A relativistic kinetic energy with a linear-plus-quartic potential in three dimensions

(a) A particle in three dimensions has H = √(p² + M²) + V with M = 0 and V = r⁴ + 4r (ħ = c = 1). Enclose its lowest energy E₀.
(b) As in (a), with V = 4r⁴ + 4r.
(c) As in (a), with V = 9r⁴ + 4r.

Bounds are rounded outwards (lower ones down, upper ones up), and Kato's constant is rounded down. Gaps and percentages come from the rounded numbers as printed.

(a) As e^(−t|p|) preserves positivity, Barta's |p| ≥ (|p|φ)/φ holds for φ > 0. On the Poisson kernel b(b² + r²)^(−2), and on its integral over b, |p| acts as −∂/∂b.

Kato's inequality has the constant 2/π > 5/8 here, so |p| ≥ (5/8)/r. With U = V + (5/8)/r,
  r(U − 25/8) = r⁵ + 4r² − 25r/8 + 5/8 = (125/32)(r − 2/5)² + r⁵ + 3r²/32 ≥ 0
so E₀ ≥ 25/8 > 3.12.

φ = (1/4 + r²)^(−1) gives |p| ≥ 1/(1/4 + r²). With U = V + 1/(1/4 + r²),
  (4r² + 1)(U − 4) = 4r⁶ + r⁴ + 16r³ − 16r² + 4r = 16r(r − 1/2)² + 4r⁶ + r⁴ ≥ 0
so E₀ ≥ 4.

φ = (4/9 + r²)^(−2) gives |p| ≥ (2 − 3r²/2)/(4/9 + r²). With U = V + (2 − 3r²/2)/(4/9 + r²),
  (9r² + 4)(U − 108/25) = 9r⁶ + 4r⁴ + 36r³ − 2619r²/50 + 16r + 18/25 = r(r − 3/5)²(9r³ + 54r²/5 + 343r/25 + 6072/125) + (243/250)(r − 4/5)² + 212r/3125 + 306/3125 ≥ 0
so E₀ ≥ 108/25 = 4.32.

Upper bound. The state ψ = e^(−a²r²/2) has ⟨H⟩ = 2a/√π + 15/(4a⁴) + 8/(√π·a). That is least near a = 2.27, and a = 5/2 gives E₀ ≤ 5/√π + 12/125 + 16/(5√π) < 4.73.

So 4.32 ≤ E₀ ≤ 4.73, a gap of 8.8% of the height above M + min V (4.67). Numerically (uncertified) E₀ ≈ 4.671. On the same scale the lower bounds 3.12, 4.00 and 4.32 miss it by 33%, 14% and 7.5%, and the upper by 1.3%.

(b) Kato's inequality has the constant 2/π > 5/8 here, so |p| ≥ (5/8)/r. With U = V + (5/8)/r,
  r(U − 25/8) = 4r⁵ + 4r² − 25r/8 + 5/8 = (125/32)(r − 2/5)² + 4r⁵ + 3r²/32 ≥ 0
so E₀ ≥ 25/8 > 3.12.

φ = (4/25 + r²)^(−1) gives |p| ≥ (4/5)/(4/25 + r²). With U = V + (4/5)/(4/25 + r²),
  (25r² + 4)(U − 104/25) = 100r⁶ + 16r⁴ + 100r³ − 104r² + 16r + 84/25 = (r − 9/20)²(100r⁴ + 90r³ + 307r²/4 + 3017r/20 + 25957/1600) + 859r/16000 + 47883/640000 ≥ 0
so E₀ ≥ 104/25 = 4.16.

φ = (25/64 + r²)^(−2) gives |p| ≥ (15/8 − 8r²/5)/(25/64 + r²). With U = V + (15/8 − 8r²/5)/(25/64 + r²),
  (64r² + 25)(U − 227/50) = 256r⁶ + 100r⁴ + 256r³ − 9824r²/25 + 100r + 13/2 = r(r − 1/2)²(256r³ + 256r² + 292r + 484) + (441/26)(r − 13/21)² + 701r²/650 ≥ 0
so E₀ ≥ 227/50 = 4.54.

Upper bound. The state ψ = e^(−a²r²/2) has ⟨H⟩ = 2a/√π + 15/a⁴ + 8/(√π·a). That is least near a = 2.63, and a = 5/2 gives E₀ ≤ 5/√π + 48/125 + 16/(5√π) < 5.02.

So 4.54 ≤ E₀ ≤ 5.02, a gap of 9.6% of the height above M + min V (4.99). Numerically (uncertified) E₀ ≈ 4.991. On the same scale the lower bounds 3.12, 4.16 and 4.54 miss it by 37%, 17% and 9.0%, and the upper by 0.58%.

(c) Kato's inequality has the constant 2/π > 5/8 here, so |p| ≥ (5/8)/r. With U = V + (5/8)/r,
  r(U − 29/9) = 9r⁵ + 4r² − 29r/9 + 5/8 = (r − 1/3)²(9r³ + 6r² + 3r + 16/3) + 7/216 ≥ 0
so E₀ ≥ 29/9 > 3.22.

φ = (4/25 + r²)^(−1) gives |p| ≥ (4/5)/(4/25 + r²). With U = V + (4/5)/(4/25 + r²),
  (25r² + 4)(U − 108/25) = 225r⁶ + 36r⁴ + 100r³ − 108r² + 16r + 68/25 = (r − 2/5)²(225r⁴ + 180r³ + 575r²/4 + 185r + 17) + r⁴/4 + 6r³/5 ≥ 0
so E₀ ≥ 108/25 = 4.32.

φ = (25/64 + r²)^(−2) gives |p| ≥ (15/8 − 8r²/5)/(25/64 + r²). With U = V + (15/8 − 8r²/5)/(25/64 + r²),
  (64r² + 25)(U − 19/4) = 576r⁶ + 225r⁴ + 256r³ − 2032r²/5 + 100r + 5/4 = (r − 5/12)²(576r⁴ + 480r³ + 525r² + 3661r/6 + 36/5) + 2683r²/720 + 59r/864 ≥ 0
so E₀ ≥ 19/4 = 4.75.

Upper bound. The state ψ = e^(−a²r²/2) has ⟨H⟩ = 2a/√π + 135/(4a⁴) + 8/(√π·a). That is least near a = 2.95, and a = 3 gives E₀ ≤ 6/√π + 5/12 + 8/(3√π) = 5/12 + 26/(3√π) < 5.31.

So 4.75 ≤ E₀ ≤ 5.31, a gap of 11% of the height above M + min V (5.30). Numerically (uncertified) E₀ ≈ 5.302. On the same scale the lower bounds 3.22, 4.32 and 4.75 miss it by 39%, 19% and 10%, and the upper by 0.15%.